Classical Heisenberg spins on the checkerboard lattice, with J₁, J₂, J₂′, J₄ and J₅′

The infinite checkerboard lattice consists of the integer points (x, y) with x + y odd, with metric R² = x² + y². Only symmetries that also keep the grid of points with x and y both even count. Each site has a classical unit vector S in three dimensions, and H = Σ J Sᵢ·Sⱼ, counting each pair once, with couplings labelled by symmetry class.

class | R² | example | pairs per site
1 | 2 | (1,0) to (0,1) | 2
2 | 4 | (−1,0) to (1,0) | 1
2′ | 4 | (0,1) to (2,1) | 1
4 | 10 | (3,0) to (0,1) | 4
5′ | 16 | (0,1) to (4,1) | 1

Bound the ground-state energy per site, E₀, for (J₁, J₂, J₂′, J₄, J₅′) = (−8, 8, −2, 5, 3), (3, 1, 3, 1, 3), (6, 2, 4, −1, 2) and (−5, 2, 1, 1, −1).

Decimal bounds are rounded outwards (lower ones down, upper ones up). The field that saturates the spins is rounded up, and gaps come from the printed bounds.

The Luttinger–Tisza method relaxes |S| = 1 on every site to ⟨|S|²⟩ = 1 on average. The energy is then a quadratic form in Fourier modes, so E₀ ≥ min λ(k), where λ is the lowest eigenvalue of Λ = ½ Σ J e^(ik·r), summed over the separations r from one sublattice to another. Here k·r = ux + vy, and the sublattices are those of (0,1) and (1,0). The nonzero upper entries are
Λ₁₁ = J₂ cos 2v + J₂′ cos 2u + J₅′ cos 4u
Λ₁₂ = 2J₁ cos u cos v + 2J₄(cos 3u cos v + cos u cos 3v)
Λ₂₂ = J₂ cos 2u + J₂′ cos 2v + J₅′ cos 4v

Symmetric points of the zone, with some exact eigenvalues, are:
k₁ = (0°, 0°): J₂ + J₂′ + J₅′ − 2J₁ − 4J₄, 2J₁ + J₂ + J₂′ + 4J₄ + J₅′
k₂ = (90°, 0°): J₂ − J₂′ + J₅′, J₂′ + J₅′ − J₂
k₃ = (90°, 90°): J₅′ − J₂ − J₂′ (×2)

For (−8, 8, −2, 5, 3), in terms of each class's mean C = ⟨Sᵢ·Sⱼ⟩, the energy per site is E = −16C₁ + 8C₂ − 2C₂′ + 20C₄ + 3C₅′ ≥ −49. A squared sum of the spins a, b, c, … of a cluster is never negative, and averaging it over the cluster's symmetry images constrains these means. Brackets give the classes of its pairs. Elaborate squares can do better than simple ones, but are listed only where they match the best bound from λ.
On the 4-site cluster a (0,−1), b (1,0), c (3,0), d (0,1) [ab, bd in class 1; ad, bc in 2; ac, cd in 4], ⟨|a − b + c + d|²⟩ = 4 − 4C₁ + 4C₄, so L₁ = 1 − C₁ + C₄ ≥ 0.
On the square a (0,−1), b (−1,0), c (1,0), d (0,1) [ab, ac, bd, cd in 1; ad, bc in 2], ⟨|b + c − a − d|²⟩ = 4 − 8C₁ + 4C₂, so L₂ = 1 − 2C₁ + C₂ ≥ 0.
On a (1,0), b (−2,1), c (0,1), d (2,1), e (1,2) [ac, ad, ce, de in 1; ae, bc, cd in 2′; ab, be in 4; bd in 5′], ⟨|a + 2b − c + d + e|²⟩ = 8 − 4C₂′ + 8C₄ + 4C₅′, so L₃ = 2 − C₂′ + 2C₄ + C₅′ ≥ 0.
On (0,−1), (3,0), (0,1) [ac in 2; ab, bc in 4], L₄ = ⟨|a + b + c|²⟩ = 3 + 2C₂ + 4C₄ ≥ 0.
On a (1,0), b (0,1), c (4,1), d (1,2) [ab, bd in 1; ad in 2′; ac, cd in 4; bc in 5′], L₅ = ⟨|a + b + 2c + d|²⟩ = 7 + 4C₁ + 2C₂′ + 8C₄ + 4C₅′ ≥ 0. So E + 137/6 = (22/3)L₁ + (14/3)L₂ + (7/3)L₃ + (5/3)L₄ + (1/6)L₅ ≥ 0.
In floating point, λ = 5, −7, −3 at the symmetric points. The least found is −21.6154, at k = (49.4°, 49.4°). A grid of N steps along each reciprocal period misses at most B(2π/N)²/8, where B sums bounds on Λ's second derivatives in those phases. With B = 86, the grids N = 8, 64, 8192 (refined only where needed, in interval arithmetic) have the least λ = −21, −21.5801, −21.61538, and so prove E₀ ≥ −27.7, −21.684, −21.6154.
Coplanar spins at azimuth k·r + φ on the site at r (one φ for each sublattice), with k = (49.4°, 49.4°), φ = (0°, 0°), all at polar angle 90° (as whenever none is given), have C = (0.423507, −0.152986, −0.152986, −0.553088, −0.953191) and E ≤ −21.6153. So −21.6154 ≤ E₀ ≤ −21.6153. Relative to the size of the upper bound, the gaps were 127% (bonds), 5.6% (squares) and 0.00046% (Luttinger–Tisza, all from the grid and rounding). The lower bound used only ⟨|S|²⟩ = 1, so it holds for every mode. The uniform mode has eigenvalue 13, so at magnetization M, E ≥ −21.6154 + 34.6154M², and a field h ≥ 69.24, which adds −hM, saturates the spins.

For (3, 1, 3, 1, 3), E = 6C₁ + C₂ + 3C₂′ + 4C₄ + 3C₅′ ≥ −17.
On a (0,−1), b (−1,0), c (1,0), d (−2,1), e (2,1) [ab, ac, bd, ce in 1; bc in 2; ad, ae in a further class 3, with R² = 8; be, cd in 4; de in 5′], ⟨|b + c + 2d + 2e − a|²⟩ = 11 + 4C₁ + 2C₂ + 8C₄ + 8C₅′ − 8C₃ ≥ 0. On a (−1,0), b (1,0), c (−2,1), d (0,1), e (2,1), f (−1,2), g (1,2) [ac, ad, bd, be, cf, df, dg, eg in 1; ab, fg in 2; af, bg, cd, de in 2′; ag, bf in 3; ae, bc, cg, ef in 4; ce in 5′], ⟨|a + b + 2c + d + 2e + f + g|²⟩ = 13 + 24C₁ + 4C₂ + 12C₂′ + 16C₄ + 8C₅′ + 4C₃ ≥ 0. Adding these two with weights 1 and 2 cancels C₃ and leaves L₆ = 37 + 52C₁ + 10C₂ + 24C₂′ + 40C₄ + 24C₅′ ≥ 0.
On a (−1,0), b (1,0), c (−2,1), d (2,1), e (0,3) [ac, bd in 1; ab in 2; ce, de in 3; ad, ae, bc, be in 4; cd in 5′], ⟨|a + b + 2c + 2d − e|²⟩ = 11 + 8C₁ + 2C₂ + 4C₄ + 8C₅′ − 8C₃ ≥ 0. On a (−1,0), b (1,0), c (−2,1), d (0,1), e (2,1), f (−1,2), g (1,2) [ac, ad, bd, be, cf, df, dg, eg in 1; ab, fg in 2; af, bg, cd, de in 2′; ag, bf in 3; ae, bc, cg, ef in 4; ce in 5′], ⟨|a + b + 2c + d + 2e + f + g|²⟩ = 13 + 24C₁ + 4C₂ + 12C₂′ + 16C₄ + 8C₅′ + 4C₃ ≥ 0. Adding these two with weights 1 and 2 cancels C₃ and leaves L₇ = 37 + 56C₁ + 10C₂ + 24C₂′ + 36C₄ + 24C₅′ ≥ 0.
On a (−1,0), b (1,0), c (−2,1), d (0,1), e (2,1), f (0,3) [ac, ad, bd, be in 1; ab, df in 2; cd, de in 2′; cf, ef in 3; ae, af, bc, bf in 4; ce in 5′], ⟨|a + b + 4c + d + 4e − f|²⟩ = 36 + 20C₁ + 16C₂′ + 12C₄ + 32C₅′ − 16C₃, so 9 + 5C₁ + 4C₂′ + 3C₄ + 8C₅′ − 4C₃ ≥ 0. On a (−1,0), b (1,0), c (−2,1), d (0,1), e (2,1), f (−1,2), g (1,2) [ac, ad, bd, be, cf, df, dg, eg in 1; ab, fg in 2; af, bg, cd, de in 2′; ag, bf in 3; ae, bc, cg, ef in 4; ce in 5′], ⟨|a + b + 2c + d + 2e + f + g|²⟩ = 13 + 24C₁ + 4C₂ + 12C₂′ + 16C₄ + 8C₅′ + 4C₃ ≥ 0. Adding these two cancels C₃ and leaves L₈ = 22 + 29C₁ + 4C₂ + 16C₂′ + 19C₄ + 16C₅′ ≥ 0. So E + 35/8 = (1/64)L₆ + (11/320)L₇ + (9/80)L₈ + (1/20)(1 + C₂) ≥ 0.
Here λ = −3, 1, −1 at the symmetric points. The least found is −35/8, at k = (90°, 52.2°). The eigenvector there would need |S|² = (0, 2) on the sublattices.
Coplanar spins with k = (37.8°, 142.2°), φ = (0°, 0°) have C = (−0.62434, 0.24869, 0.24869, 0.31381, −0.87631) and E ≤ −4.1249. Noncoplanar spins, optimized in the 26-site cell with periods (6,4), (−4,6) (directions not listed), have C = (0.00523, −0.96583, −0.35464, −0.01526, −0.74398) and E ≤ −4.2913. So −35/8 ≤ E₀ ≤ −4.2913. The gaps were 296% (bonds) and 2.0% (squares).

For (6, 2, 4, −1, 2), E = 12C₁ + 2C₂ + 4C₂′ − 4C₄ + 2C₅′ ≥ −24.
On the square a (1,0), b (0,1), c (2,1), d (1,2) [ab, ac, bd, cd in 1; ad, bc in 2′], ⟨|a + b + c + d|²⟩ = 4 + 8C₁ + 4C₂′, so L₉ = 1 + 2C₁ + C₂′ ≥ 0.
On the sites of L₂, ⟨|a + b + c + d|²⟩ = 4 + 8C₁ + 4C₂, so L₁₀ = 1 + 2C₁ + C₂ ≥ 0.
On a (0,−1), b (2,−1), c (−1,0), d (3,0), e (0,1), f (2,1) [ac, bd, ce, df in 1; ae, bf in 2; ab, ef in 2′; af, be in 3; ad, bc, cf, de in 4; cd in a further class 5, with R² = 16], ⟨|b + d + f − a − c − e|²⟩ = 6 + 8C₁ + 4C₂ − 4C₂′ − 8C₄ − 4C₃ − 2C₅, so 3 + 4C₁ + 2C₂ − 2C₂′ − 4C₄ − 2C₃ − C₅ ≥ 0. On a (1,−2), b (−1,0), c (1,0), d (3,0), e (0,1), f (2,1) [be, ce, cf, df in 1; bc, cd in 2; ac, ef in 2′; ab, ad in 3; ae, af, bf, de in 4; bd in 5], ⟨|2a + 2b − c + 2d − 2e − 2f|²⟩ = 21 − 8C₁ − 8C₂ + 4C₂′ − 32C₄ + 16C₃ + 8C₅ ≥ 0. Adding these two with weights 8 and 1 cancels C₃ and C₅ and leaves L₁₁ = 45 + 24C₁ + 8C₂ − 12C₂′ − 64C₄ ≥ 0.
On the centred square a (1,−2), b (−1,0), c (1,0), d (3,0), e (1,2) [bc, cd in 2; ac, ce in 2′; ab, ad, be, de in 3; bd in 5; ae in 5′], ⟨|3a + b + c + d + 3e|²⟩ = 21 + 4C₂ + 12C₂′ + 18C₅′ + 24C₃ + 2C₅ ≥ 0. On a (0,−1), b (2,−1), c (−1,0), d (3,0), e (0,1), f (2,1) [ac, bd, ce, df in 1; ae, bf in 2; ab, ef in 2′; af, be in 3; ad, bc, cf, de in 4; cd in 5], ⟨|b + d + f − a − c − e|²⟩ = 6 + 8C₁ + 4C₂ − 4C₂′ − 8C₄ − 4C₃ − 2C₅, so 3 + 4C₁ + 2C₂ − 2C₂′ − 4C₄ − 2C₃ − C₅ ≥ 0. On a (−1,0), b (1,0), c (−2,1), d (0,1), e (2,1), f (0,3) [ac, ad, bd, be in 1; ab, df in 2; cd, de in 2′; cf, ef in 3; ae, af, bc, bf in 4; ce in 5′], ⟨|a + b + c + d + e − f|²⟩ = 6 + 8C₁ + 4C₂′ + 2C₅′ − 4C₃, so 3 + 4C₁ + 2C₂′ + C₅′ − 2C₃ ≥ 0. Adding these three with weights 1, 2 and 10 cancels C₃ and C₅ and leaves L₁₂ = 57 + 48C₁ + 8C₂ + 28C₂′ − 8C₄ + 28C₅′ ≥ 0. So E + 81/8 = (37/14)L₉ + L₁₀ + (3/56)L₁₁ + (1/14)L₁₂ ≥ 0.
Here λ = 0, 0, −4 at the symmetric points. The least found is −81/8, at k = (48.6°, 48.6°).
Coplanar spins with k = (48.6°, 48.6°), φ = (0°, 180°) have C = (−0.43733, −0.12533, −0.12533, 0.54696, −0.96858) and E ≤ −10.1249. So −81/8 ≤ E₀ ≤ −10.1249. The gaps were 137% (bonds) and 0.00099% (squares, at the level of rounding).

For (−5, 2, 1, 1, −1), E = −10C₁ + 2C₂ + C₂′ + 4C₄ − C₅′ ≥ −18.
On the sites of L₃, L₁₃ = ⟨|a + b − c − d + e|²⟩ = 5 − 8C₁ + 2C₂′ + 4C₄ − 2C₅′ ≥ 0. So E + 13/2 = 2L₁ + 2L₂ + (1/2)L₁₃ ≥ 0.
Here λ = −4, −2, −4 at the symmetric points. The least found is −6, at k = (45°, 45°). With B = 25, the grids N = 8, 64, 8192 each have the least λ = −6, and so prove E₀ ≥ −8.0, −6.031, −6.0001.
Coplanar spins with k = (45°, 45°), φ = (0°, 0°) have C = (1/2, 0, 0, −1/2, −1) and E = −6. So −6.0001 ≤ E₀ ≤ −6. The gaps were 200% (bonds), 8.3% (squares) and 0.0017% (Luttinger–Tisza, all from the grid and rounding).